Moment hierarchy for the spin-1/2 XY model in a field on a six-coordinated trigonal net, J = (−1, 0.6), h = 2

Spins 1/2 with Pauli matrices X, Y, Z sit on an infinite six-coordinated trigonal net. Its 3D cell has three sites (A1 to A3), and A2(1,1,0) is A2 shifted by (1,1,0) cells. Each cell's nine bonds form two symmetry classes:
class 1, J₁ = −1: A1–A2, A1–A2(1,1,0), A1–A3(1,0,0), A1–A3(0,0,1), A2–A3, A2–A3(0,−1,1) (making a connected net)
class 2, J₂ = 0.6: A1–A2(0,1,0), A1–A3, A2–A3(0,−1,0) (making triangles)
H = Σ J (XᵢXⱼ + YᵢYⱼ) − h Σ Zᵢ counts each bond once, with h = 2. Bound the ground-state energy per site, e.

Bounds and proved ranges are rounded outwards (lower ends down, upper ends up), and a tiny safety margin can shift even round values. Gaps and percentages come from the printed numbers.

Let t₁, t₂ be the means of ⟨XX + YY⟩ over each class and m that of ⟨Z⟩ over the sites. Then e = −2t₁ + 0.6 t₂ − 2m. Averaged over spin rotations about z, a bond has ⟨XX⟩ = ⟨YY⟩ = t/2. Squares give a first bound. Products are symmetrized, so that anticommuting strings cancel, and a string outside H is bounded by ±1.
Call A1 site 0 and A2, A3(1,0,0), A3(0,0,1), A2(1,1,0), A3, A2(0,1,0) sites 1 to 6, with T₁ = X₀X₁+X₀X₂+X₀X₃+X₀X₄+Y₀Y₁+Y₀Y₂+Y₀Y₃+Y₀Y₄, T₂ = X₀X₅+X₀X₆+Y₀Y₅+Y₀Y₆ and T₃ = Z₀. For V = −1.93 + 0.24 T₁ − 0.13 T₂ + T₃,
  0 ≤ V² = 3.7249 − 0.9264 T₁ + 0.5018 T₂ − 3.86 T₃ + 0.0576 T₁² − 0.0624 T₁T₂ + 0.48 T₁T₃ + 0.0169 T₂² − 0.26 T₂T₃ + T₃².
On average T₁ = 4t₁, T₂ = 2t₂, T₃ = m, T₁² ≤ 36 + 2t₂, T₁T₂ ≥ −12 + 2t₁, T₁T₃ = 0, T₂² ≤ 8 + 2t₂, T₂T₃ = 0 and T₃² = 1, so −3.8304 t₁ + 1.1526 t₂ − 3.86 m ≥ −7.6825.
Multiplying by 0.5181 gives e ≥ −3.98031 + R, with the remainder R = −0.01547 t₁ + 0.00284 t₂ − 0.00014 m (rounded away from zero). Since t₁ ≤ 2, t₂ ≥ −2 and m ≤ 1, R ≥ −0.03676. So e ≥ −4.0171.

Any state bounds e from above. These repeat a unit along the given cell vectors, perhaps with commuting or disjoint gates on top, so that interval arithmetic can evaluate them on the infinite lattice.
optimized unit | repeated by | e ≤
three unentangled spins | (1,0,0) (0,1,0) (0,0,1) | −2.1142
three spins with 9 commuting gates exp(−iθSᶻSᶻ), one a bond, in local axes | (1,0,0) (0,1,0) (0,0,1) | −2.1768
one 15-site cluster | (1,1,0) (1,−1,−1) (0,1,−2) | −2.1575
one 15-site cluster joined by three 4-site and one 3-site gate | (1,1,0) (1,−1,−1) (0,1,−2) | −2.1873

The matrix ⟨P†Q⟩ over any list of operators is positive semidefinite in every state. A ground state averaged over symmetries keeps its energy, so entries can be equated under translations and 6 point operations, and many vanish or coincide by spin symmetries and time reversal. Optimizing over the remaining entries, or moments, is a semidefinite program, whose dual certificate is verified in interval arithmetic. The list is centred on A1, with 1 included, and reach is the sum of an operator's sites' distances from the centre, in bonds. For example, with A1, A2, A3, A3(1,0,0) as sites 0 to 3, the matrix's real part includes
P \ Q | X₀ | X₁ | X₂ | iZ₀Y₂ | iZ₀Y₃
X₀ | 1 | (1/2)t₁ | (1/2)t₂ | (1/2)t₂ | (1/2)t₁
X₁ | (1/2)t₁ | 1 | (1/2)t₁ | 0 | 0
X₂ | (1/2)t₂ | (1/2)t₁ | 1 | −⟨Z₀Z₂⟩ | 0
iZ₀Y₂ | (1/2)t₂ | 0 | −⟨Z₀Z₂⟩ | 1 | ⟨Y₂Y₃⟩
iZ₀Y₃ | (1/2)t₁ | 0 | 0 | ⟨Y₂Y₃⟩ | 1

rung | operators added (how many) | moments | e ≥ | relative gap to −2.1873 | uncertified t₁, t₂, m | seconds
1 | X, Y, Z to reach 1 (21); H's own bond strings to reach 1 (12) | 31 | −2.5812 | 18% | 1.05, 0.26, 0.32 | <0.1
2 | X, Y, Z to reach 3 (219); H's own bond strings to reach 3 (64) | 752 | −2.5808 | 18% | 1.05, 0.26, 0.32 | 1
3 | other Pauli strings on bonds to reach 2 (70) | 1360 | −2.3251 | 6.3% | 0.76, 0.28, 0.49 | 2
4 | H's own bond strings to reach 4 (98); other Pauli strings on bonds to reach 4 (343) | 3615 | −2.3100 | 5.6% | 0.74, 0.25, 0.49 | 17

Starting from rung 3's −2.3251, each group of operators is either dropped or extended by one shell, and the extensions' gains were used to choose rung 4:
operators | e ≥ if dropped | next reach (how many) | moments | e ≥ if extended
X, Y, Z | −2.4446 | 4 (459) | 2329 | −2.3232
H's own bond strings | −2.3807 | 4 (98) | 1618 | −2.3246
other Pauli strings on bonds | −2.5808 | 3 (224) | 2544 | −2.3125
Dropping other Pauli strings on bonds costs most, 0.2557 or 186% of that rung's gap. Of the extensions that were run, that of other Pauli strings on bonds gains most, 0.0126 or 9.1% of that rung's gap.

Rung 4 raises the −4.0171 worked out above to −2.3100, with a separate certificate that isn't printed. So −2.3100 ≤ e ≤ −2.1873, which is 0.0731 to 0.1958 below the unentangled state's −2.1142. Diagonalizing 12 sites with periods (1,1,−1) (1,0,1) (1,−1,−1) gives an uncertified −2.2781. Minimizing and maximizing a mean under rung 3 and e ≤ −2.1873 bounds it too.
symmetry-averaged mean | rung 4, uncertified | best trial state | proved range
t₁ | 0.737 | 0.681 | 0.306 to 1.024
t₂ | 0.252 | 0.564 | −0.448 to 0.816
m | 0.494 | 0.581 | 0.228 to 0.782
XX on A1–A1(1,0,0) (2 steps) | 0.153 | not run | −0.458 to 0.489
XX on A1–A1(0,1,0) (2 steps) | 0.197 | not run | −0.447 to 0.490
XX on A1–A1(0,1,−1) (3 steps) | 0.169 | not run | −0.498 to 0.575
XX on A1–A1(1,1,−1) (3 steps) | 0.369 | not run | not run
XX on A1–A1(1,1,1) (4 steps) | −0.030 | not run | not run

At other values of h, rung 3 and a state with commuting gates, its repeating unit and angles chosen afresh for each row, give these bounds, beside the rung's uncertified means:
h | e ≥ | e ≤ | relative gap | t₁ | t₂ | m | XX on A1–A1(1,0,0)
0.5 | −1.8668 | −1.6673 | 12% | 0.97 | 0.24 | 0.13 | 0.12
1 | −1.9600 | −1.7620 | 11% | 0.93 | 0.25 | 0.25 | 0.13
1.5 | −2.1129 | −1.9278 | 9.6% | 0.87 | 0.28 | 0.37 | 0.16
2.5 | −2.6042 | −2.5278 | 3.0% | 0.57 | 0.19 | 0.63 | 0.09
3 | −3.0001 | −2.9999 | 0.0067% | 0.00 | 0.00 | 1.00 | 0.00
4 | −4.0001 | −3.9999 | 0.0050% | 0.00 | 0.00 | 1.00 | 0.00